Quantum Max Cut on a ring of 6 with one edge capped

On 7 qubits, hᵢⱼ = (1 − SWAPᵢⱼ)/2 projects on a singlet. Bound the top eigenvalue λ of Σ hᵢⱼ over the 8 edges 1–2, 1–6, 1–7, 2–3, 2–7, 3–4, 4–5, 5–6.

Bounds are rounded outwards (lower ones down, upper ones up). Percentages come from the printed bounds, and the share of λ that the matching achieves is rounded down.

Any state's score bounds λ from below. A maximum cut, {1,3,5,7} | {2,4,6}, misses 1–7, and scores 7/2 as a product state. Singlets on the matching 1–7, 2–3, 4–5 leave 1/4 on the other edges, and score 3 + 5/4 = 4.25.

From above, a star of d edges has Σh ≤ (d+1)/2, so the positive parts of 2⟨h⟩ − 1 form a fractional matching. Its dual, yᵢ + yⱼ ≥ 1 with y = 1/2 on every vertex, gives λ ≤ (8 + 3.5)/2 = 5.75.

Squares of Hermitian operators are nonnegative, and expand by h² = h and {hᵢⱼ, hᵢₖ} = (hᵢⱼ + hᵢₖ − hⱼₖ)/2. Images are under (1 2)(3 6)(4 5).
  (4 − h₁₂ − 3h₁₆ − 2h₁₇)² = 16 − 4.5h₁₂ − 10.5h₁₆ − 8h₁₇ − 1.5h₂₆ − h₂₇ − 3h₆₇, weight 1, 2 images
  (4 − 2h₃₄ − 3h₄₅)² = 16 − 9h₃₄ − 12h₄₅ − 3h₃₅, weight 4, 2 images
  (4 − 3h₁₆ − 2h₅₆)² = 16 − 12h₁₆ − 9h₅₆ − 3h₁₅, weight 7, 2 images
  (3 − 2(h₁₂ + h₁₇ + h₂₇))² = 9 − 6(h₁₂ + h₁₇ + h₂₇), weight 15
The weighted sum is ≥ 0, with constant 2×16 + 2×4×16 + 2×7×16 + 15×9 = 519. Dropping non-edges, each coefficient of −h should reach 99:
  1–2: 2×4.5 + 15×6 = 99
  1–6, 2–3: 10.5 + 7×12 = 94.5, short by 4.5 each
  1–7, 2–7: 8 + 1 + 15×6 = 99
  3–4, 5–6: 4×9 + 7×9 = 99
  4–5: 2×4×12 = 96, short by 3
Since h ≤ 1, λ ≤ (519 + 12)/99 < 5.3637.

Diagonalization certifies 4.93606 ≤ λ ≤ 4.93607. Measured from the lower end, the stars are 16% off and these squares 8.7%. At level k of a hierarchy, a semidefinite program finds the best sum of squares of degree-k polynomials in Paulis or swaps:
  Pauli level 1 (12 moments): λ ≤ 6.8095, 38% off
  swap level 1 (69 moments): λ ≤ 5.0509, 2.3% off
  Pauli level 2 (69 moments): λ ≤ 4.9812, 0.91% off
  swap level 2 (125 moments, 0.7 s): λ ≤ 4.93607, <0.001% off

Uncertified ⟨h⟩ at swap level 1 (in brackets, the top eigenstate), for one edge of each symmetry class: 0.45 (0.53) on 1–2, 0.78 (0.77) on 1–6, 0.49 (0.42) on 1–7, 0.63 (0.62) on 3–4, 0.78 (0.79) on 4–5. The relaxation puts 7.585 on the 21 pairs within {1…7}, where a total spin ≥ 1/2 allows (7 − 1)(7 + 3)/8 = 7.5. That constraint alone gives 5.0401, closing 9% of the gap.

Total spin 7/2 scores 0. For each lower total spin S, the top eigenvalue, and its bound from swap level 1 with ⟨hS²⟩ = S(S+1)⟨h⟩ imposed:
  S = 5/2, irrep [6,1], dimension 7 − 1 = 6: x/2 ≈ 2.266, where x³ − 9x² + 24x − 17 = 0; bound 2.273
  S = 3/2, irrep [5,2], dimension 21 − 7 = 14: 4.025; bound 4.107
  S = 1/2, irrep [4,3], dimension 35 − 21 = 14: 4.936; bound 5.020
Only S = 1/2 has a bound reaching λ.

By the printed squares alone, the matching achieves 4.25/5.3637 ≥ 79.2% of λ. With an integral matching the star formula would read (8 + 3)/2 = 5.5, and the squares prove that too.